The best shape of cluster for the ionic Hubbard model on the strained honeycomb lattice at n = 2/3

Spin-½ electrons move on an infinite two-dimensional lattice with sites A and B in each cell. Each cell's bonds, with the far end's cell offset in brackets, are of two types:
  α (zigzag chains): B–A(1,0), B–A(0,1), with t = 1
  β (between chains): A–B, with t = 1.5
Each site has three bonds.

  H = −Σ_bonds t T_ij + Σ_sites [U d_i + ε n_i],

with T_ij = Σ_σ (c†_iσ c_jσ + h.c.), n_i = n_i↑ + n_i↓ and d_i = n_i↑ n_i↓. Here U = 6; ε = −0.5 on A; ε = 0.5 on B. There are n = 2/3 electrons per site, or 4/3 per cell, and e is the ground-state energy per site.

Which of these clusters of five sites gives the highest lower bound on e? Sites are named by position, so B10 is site B of cell (1,0).
  (a) B01 A02 B02 B10 A11
  (b) A01 B01 A02 B10 A11
  (c) B00 A01 B01 A02 A11
  (d) B00 A01 B01 B10 A11
  (e) A00 B00 A01 B01 A11
  (f) A00 B00 A01 B01 A10
  (g) A01 B01 B10 A11 B11
  (h) A01 B01 A10 B10 A11
  (i) B00 A01 B01 A10 B10

Bounds are rounded outwards (lower ones down, upper ones up). Gaps come from the printed numbers.

Averaging a ground state over the lattice's symmetries keeps its energy and gives equivalent terms equal means. So if a cluster operator h has the same total coefficient, for each type of term, as one cell of H − μ Σ n_i, then 2e − (4/3)μ = ⟨h⟩, which is at least the lowest level λ of h over all sectors of particle number and Sᶻ. Each bound has its own best μ, and a cluster's means refer to a mixture of the lowest states of h with the right density. A cell has two α bonds and one β bond, so with the sites numbered as listed, equal weights are:
cluster | bonds | shape | weight of a bond (α, β) | of a site (A, B)
(a) | α 12 15 45, β 23 | path | 2/3, 1 | 1/2, 1/3
(b) | α 23 25 45, β 12 | tree | 2/3, 1 | 1/3, 1/2
(c) | α 12 34 35, β 23 | tree | 2/3, 1 | 1/3, 1/2
(d) | α 12 35 45, β 23 | path | 2/3, 1 | 1/2, 1/3
(e) | α 23 45, β 12 34 | path | 1, 1/2 | 1/3, 1/2
(f) | α 23 25, β 12 34 | tree | 1, 1/2 | 1/3, 1/2
(g) | α 24 34, β 12 45 | tree | 1, 1/2 | 1/2, 1/3
(h) | α 25 45, β 12 34 | path | 1, 1/2 | 1/3, 1/2
(i) | α 12 14, β 23 45 | path | 1, 1/2 | 1/2, 1/3

Upper bounds come from trial states. Uncorrelated sites, filled at random so as to minimize just the on-site terms, have energy −1/6. A Hartree–Fock state in a tripled cell (local spins up to 0.33, hardly any net spin, densities that differ by up to 0.33 on equivalent sites) gives e ≤ −0.9998. Separate strips holding 8/9 of the bonds, in matrix-product states of bond dimension 120, give e ≤ −1.1027. A gap is the distance from a lower bound to −1.1027, relative to the energy −1/6 + 1.1027 ≈ 0.9360 gained over the uncorrelated sites.

Each bound is at its best μ. N lists the particle numbers in one optimal mixture, with uncertified probabilities.
cluster | equal weights | optimized weights | gap | N | seconds
(a) | −1.7628 | −1.6566 | 59% | 3 (0.75), 4 (0.25) | 0.2
(b) | −1.6632 | −1.5147 | 44% | 3 (0.65), 4 (0.35) | 0.2
(c) | −1.5991 | −1.4588 | 38% | 3 (0.63), 4 (0.37) | 0.2
(d) | −1.7347 | −1.6010 | 53% | 3 (0.74), 4 (0.26) | 0.2
(e) | −1.6395 | −1.5973 | 53% | 3 (0.60), 4 (0.40) | 0.2
(f) | −1.5516 | −1.4618 | 38% | 3 (0.63), 4 (0.37) | 0.2
(g) | −1.6148 | −1.5040 | 43% | 3 (0.79), 4 (0.21) | 0.2
(h) | −1.6253 | −1.6010 | 53% | 3 (0.60), 4 (0.40) | 0.1
(i) | −1.6400 | −1.6121 | 54% | 3 (0.75), 4 (0.25) | <0.1

Cluster (c) is best after optimization, while with equal weights (f) is best. Reweighting helps (b) most, by 0.1485.

The weights of (a), at μ = −0.47, round to
  h = −0.98 T_12 − 0.82 T_15 − 0.2 T_45 − 1.5 T_23 + 4.63 d_2 + 1.37 d_5 + 2.91 d_1 + 2.77 d_3 + 0.32 d_4 + 0.01 n_2 − 0.04 n_5 + 0.4 n_1 + 0.55 n_3 + 0.02 n_4.
With 0, 1, 2, … electrons the lowest levels are about 0.00, −1.63, −2.54, −2.687, −2.684, −2.29, −1.75, 0.31, 3.41, 7.98, 13.88. The proved minimum gives e ≥ [−2.6872 − 0.47 × 4/3]/2 ≥ −1.6570. A separate certificate, not shown, has less rounded coefficients, and its own minimum over all particle numbers gives −1.6566.

The weights of (f), at μ = 0.18, round to
  h = −1.24 T_23 − 0.76 T_25 − 0.96 T_12 − 0.54 T_34 + 1.7 d_1 + 3.39 d_3 + 0.91 d_5 + 5.38 d_2 + 0.62 d_4 − 0.3 n_1 − 0.18 n_3 − 0.2 n_5 + 0.19 n_2 + 0.13 n_4.
The levels are about 0.00, −1.81, −2.95, −3.163, −3.165, −2.95, −2.19, −1.00, 0.78, 4.92, 11.28. The proved minimum gives e ≥ [−3.1646 + 0.18 × 4/3]/2 = −1.4623. A separate certificate with less rounded coefficients gives −1.4618.

For (c), at μ = 0.09, h is the sum over rows of the coefficient times the average of the operators.
operators | equal share | mean at equal shares (uncertified) | optimized coefficient, rounded
T_ij on α bonds, total −2:
  T_12 | 1/3 | 1.01 | −0.39
  T_34, T_35 | 2/3 | 0.75 | −1.61
d_i on A, total 6:
  d_2 | 1/3 | 0.15 | 3.74
  d_4, d_5 | 2/3 | 0.02 | 2.26
d_i on B, total 6:
  d_1 | 1/2 | 0.01 | 0.07
  d_3 | 1/2 | 0.08 | 5.93
n_i on A, total −0.59:
  n_2 | 1/3 | 0.91 | −0.19
  n_4, n_5 | 2/3 | 0.69 | −0.4
n_i on B, total 0.41:
  n_1 | 1/2 | 0.43 | 0.15
  n_3 | 1/2 | 0.72 | 0.26
The terms that leave no choice add −1.5 T_23.
The levels are about 0.00, −1.89, −2.96, −3.037, −3.039, −2.91, −2.29, −1.41, 0.02, 4.59, 11.64. The proved minimum gives e ≥ [−3.0387 + 0.09 × 4/3]/2 ≥ −1.4594. A separate certificate with less rounded coefficients gives −1.4588. Equal weights let ⟨n_3⟩ exceed ⟨n_1⟩ by 0.29, and the optimum brings both to about 0.63.

The gap 0.3561 of (c) splits among the terms of H by the difference of their uncertified means:
term | coefficient per site | mean in the bound | in the best trial state | part of the gap
T_ij on α bonds | −1 | 0.9147 | 0.5285 | 0.386
T_ij on β bonds | −0.75 | 1.0334 | 0.9932 | 0.030
d_i on A | 3 | 0.0440 | 0.0465 | 0.008
d_i on B | 3 | 0.0398 | 0.0265 | −0.040
n_i on A | −0.25 | 0.7075 | 0.7638 | −0.014
n_i on B | 0.25 | 0.6258 | 0.5695 | −0.014

Two shapes can share H, each adding its own λ. Pairing (c) with (a), (b), (d), (e), (f), (g), (h) or (i) gains nothing at this precision.

Result: −1.4588 ≤ e ≤ −1.1027, a gap of 38%. The lower bound comes from the separate certificate for cluster (c). The best mean-field energy found, −0.9998, is too high by 0.1029 to 0.4590.

With U tripled, the optimized bounds become (a) −1.3353, (b) −1.2559, (c) −1.2115, (d) −1.2987, (e) −1.2924, (f) −1.2118, (g) −1.2222, (h) −1.2983 and (i) −1.2992, so the lead is unchanged.